Quantum bond vibrations in an acyclic C₁₃H₁₅ skeleton

In a Su–Schrieffer–Heeger model without Coulomb terms, 13 π electrons in all, each of spin ½, move on 13 carbon atoms, bonded along 1–2–3–4–5–6–7–8–9–10, 5–13, 6–12, 9–11. The one-electron matrix h has −t on each of the 12 bonds, and each t is the coordinate of its own untruncated oscillator, with the potential (t − 1)²/κ and the quantum ω. In units of an unstrained bond's hopping, κ = 0.8 and ω = 0.05. Enclose the ground energy E, counted from the free oscillators' zero-point energy.

Bounds are rounded outwards (lower ones down, upper ones up), and both terms of a bond's energy are rounded so as to lower it. The tables' gaps come from the printed numbers.

At t = 1, det(x + h) = x(x¹² − 12x¹⁰ + 52x⁸ − 99x⁶ + 80x⁴ − 23x² + 2). The occupied Hückel levels are −2.152, −1.834, −1.553, −1.067, −0.542, −0.399, 0, the last singly, which before rounding give −15.095. A Lewis structure that doubles 1–2, 3–4, 5–13, 6–12, 7–8, 9–11, at t = 1.8, gives E ≤ −6·2.8 = −16.8.

At any geometry the electrons' energy is at least −tr|X|, with X = h − μ, and tr|X| ≤ tr(A + XA⁻¹X)/2 for every matrix A > 0. That is quadratic in the t's, so H lies above a set of softened harmonic oscillators. For μ = 0 and a diagonal A, each atom adds −A/2. A bond gains −ct², with c the mean of 1/A on its two atoms, and its ground energy is −c/(1 − κc) + (ω/2)(√(1 − κc) − 1).
A = 2.2, as in McClelland's bound, gives E ≥ −13·1.1 − 12(0.7143 + 0.0051) = −22.9328. Better, take A = 1.7 on the five atoms with one bond, 2.2 on the five atoms with two bonds and 2.7 on the three atoms with three bonds:
one bond of type 1–2: c = 195/374, 1 − κc = 109/187, energy −0.8945 − 0.006
four bonds of type 1–3: c = 220/459, 1 − κc = 283/459, energy −0.7774 − 0.0054
three bonds of type 2–2: c = 5/11, 1 − κc = 7/11, energy −0.7143 − 0.0051
three bonds of type 2–3: c = 245/594, 1 − κc = 199/297, energy −0.6156 − 0.0046
one bond of type 3–3: c = 10/27, 1 − κc = 19/27, energy −0.5264 − 0.0041
So E ≥ −(5·1.7 + 5·2.2 + 3·2.7)/2 − 1·0.9005 − 4·0.7828 − 3·0.7194 − 3·0.6202 − 1·0.5305 = −22.381.

From above, relaxing the bonds to t = 1 + κp, with p the bond order, moves the levels to −3.10, −2.71, −2.35, −1.74, −1.08, −0.86, 0, at an elastic cost of 4.362. From the unrounded levels, that determinant gives E ≤ −19.345, and mixing in states with one phonon and one electron–hole pair gives E ≤ −19.363 (20 ms). The tables give upper minus lower bound relative to the upper bound's gain over Hückel, here 4.268. The choice A = |X|, with μ at the Fermi level, makes the inequality exact at one geometry, but here μ lies on the half-filled level, so |X| is singular. The first two rows are worked above, and the last bound is a separate certificate with a full matrix A.
A | E ≥ | gap
a number | −22.9328 | 84%
by number of bonds | −22.381 | 71%
optimized (0.2 s) | −19.689 | 7.6%

The optimized A leaves frequencies of 0.04, 0.59, 0.61, 0.63, 0.67, 0.69, 0.72, 0.76, 0.79, 0.81, 0.83, 0.83 times ω. Against the determinant it loses 0.344, 71% of that in the potential's minimum and 29% in zero-point energy, while the phonon admixture gains 0.018. Uncertified:
bonds | relaxed t | mean t in the lower bound
1–2 | 1.74 | 1.74
2–3 | 1.30 | 1.30
3–4 | 1.70 | 1.69
4–5 | 1.28 | 1.29
5–6 | 1.24 | 1.24
5–13, 6–12 | 1.71 | 1.70
6–7 | 1.28 | 1.28
7–8 | 1.71 | 1.71
8–9 | 1.26 | 1.26
9–10, 9–11 | 1.54 | 1.53

one change | range of relaxed t | E ≥, optimized A | E ≤ | gap
ω = 0.03 | as above | −19.649 | −19.356 | 6.9%
ω = 0.3 | as above | −20.177 | −19.447 | 17%
ω = 0.5 | as above | −20.544 | −19.503 | 24%
ω = 1 | as above | −21.399 | −19.619 | 39%
κ = 0.1 | 1.04 to 1.09 | −15.673 | −15.616 | 11%
κ = 0.2 | 1.07 to 1.18 | −16.236 | −16.141 | 9.1%
κ = 0.3 | 1.10 to 1.27 | −16.803 | −16.669 | 8.5%
κ = 1.2 | 1.33 to 2.13 | −22.057 | −21.571 | 7.5%
κ = 1.5 | 1.39 to 2.43 | −23.861 | −23.251 | 7.5%